Four strictly correlated electrons in a row of three model atoms

On a continuous line, the density ρ is a sum of normalized peaks, with weights 1.5 for exp(−2|x|), 2 for exp(−1.5|x − 4|) and 0.5 for exp(−|x − 9|). Pairs at distance d repel with w = 1/d. V is the least mean repulsion of any plan, a joint distribution of the four positions with density ρ.

Bounds on the repulsion are rounded outwards (lower ones down, upper ones up), but the terms of a sum to the nearest. Gaps come from the printed numbers.

Let N(x) be the mean number to the left of x. For falling, convex w, Seidl's plan is optimal (Colombo, De Pascale and Di Marino): draw t uniformly from (0, 1), and put the electrons where N(x) = t, t + 1, t + 2 and t + 3. It keeps the count in every interval as steady as whole numbers allow. Here the electrons' territories meet at x = 0.20, 3.54 and 4.46.

To bound its energy, cut t into K equal slices. Since w is convex, a pair's mean repulsion in a slice is at least w at its mean distance (Jensen), and at most the chord of w there, drawn across all distances that the positions' ranges allow (w at the least, if they are unbounded). For K = 5, with the chords from unrounded positions:
t | ranges of the positions | mean positions | repulsion ≥ | ≤
0 to 0.2 | −∞ to −0.66, 0.20 to 0.45, 3.54 to 3.76, 4.46 to 4.79 | −1.164, 0.314, 3.656, 4.613 | 0.677 + 0.207 + 0.173 + 0.299 + 0.233 + 1.045 ≥ 2.63 | 3.27
0.2 to 0.4 | −0.66 to −0.32, 0.45 to 0.96, 3.76 to 3.93, 4.79 to 5.49 | −0.47, 0.66, 3.85, 5.08 | 0.885 + 0.231 + 0.180 + 0.313 + 0.226 + 0.813 ≥ 2.64 | 2.88
0.4 to 0.6 | −0.32 to −0.11, 0.96 to 2.50, 3.93 to 4.07, 5.49 to 8.10 | −0.21, 1.67, 4.00, 6.67 | 0.532 + 0.238 + 0.145 + 0.429 + 0.200 + 0.375 ≥ 1.91 | 2.29
0.6 to 0.8 | −0.11 to 0.03, 2.50 to 3.20, 4.07 to 4.24, 8.10 to 9.23 | −0.04, 2.90, 4.15, 8.74 | 0.340 + 0.239 + 0.114 + 0.800 + 0.171 + 0.218 ≥ 1.88 | 2.01
0.8 to 1 | 0.03 to 0.20, 3.20 to 3.54, 4.24 to 4.46, 9.23 to ∞ | 0.11, 3.38, 4.34, 10.22 | 0.306 + 0.236 + 0.099 + 1.042 + 0.146 + 0.170 ≥ 1.99 | 2.18

Averaging over the slices, with the last upper bound standing for V in gap/V:
K | V ≥ | V ≤ | gap/V | time
1 | 1.79 | no bound | – | 0.01 s
2 | 2.15 | 4.18 | 90% | 0.01 s
5 | 2.210 | 2.526 | 14% | 0.03 s
20 | 2.2466 | 2.2721 | 1.1% | 0.1 s
100 | 2.24934 | 2.25128 | 0.086% | 0.4 s
500 | 2.249534 | 2.249739 | 0.0091% | 2 s

The dual certificate is the Kantorovich potential u, whose slope at x is the leftward force from the other electrons when one is at x. With u(−∞) = 0, uncertified and from unrounded positions:
x | ρ | N(x) | the others | u′ | u
−2 | 0.028 | 0.014 | 0.2, 3.6, 4.5 | 0.26 | 0.79
−1 | 0.20 | 0.102 | 0.3, 3.7, 4.6 | 0.66 | 1.21
0 | 1.5 | 0.753 | 3.1, 4.2, 9.0 | 0.17 | 1.88
1 | 0.22 | 1.410 | −0.3, 3.9, 5.5 | −0.42 | 1.48
2 | 0.10 | 1.536 | −0.2, 4.0, 7.3 | 0.07 | 1.33
3 | 0.34 | 1.722 | 0.0, 4.2, 8.9 | 0.66 | 1.64
4 | 1.5 | 2.501 | −0.2, 1.6, 6.6 | −0.09 | 2.45
5 | 0.34 | 3.281 | −0.5, 0.6, 3.8 | −0.82 | 1.48
6 | 0.087 | 3.463 | −0.2, 1.3, 4.0 | −0.31 | 0.97
7 | 0.050 | 3.523 | −0.2, 1.9, 4.0 | −0.17 | 0.74
8 | 0.096 | 3.589 | −0.1, 2.4, 4.1 | −0.11 | 0.61
9 | 0.25 | 3.749 | 0.0, 3.1, 4.2 | −0.08 | 0.51
10 | 0.092 | 3.908 | 0.1, 3.4, 4.3 | −0.06 | 0.44
11 | 0.034 | 3.966 | 0.2, 3.5, 4.4 | −0.05 | 0.38
12 | 0.012 | 3.988 | 0.2, 3.5, 4.4 | −0.04 | 0.34

Moving the peaks, with their shapes fixed (K = 200):
centres | V ≥ | V ≤
0, 2, 4.5 | 3.43863 | 3.43962
0, 3, 6.75 | 2.64302 | 2.64382
0, 6, 13.5 | 1.88401 | 1.88468
0, 8, 18 | 1.71249 | 1.71324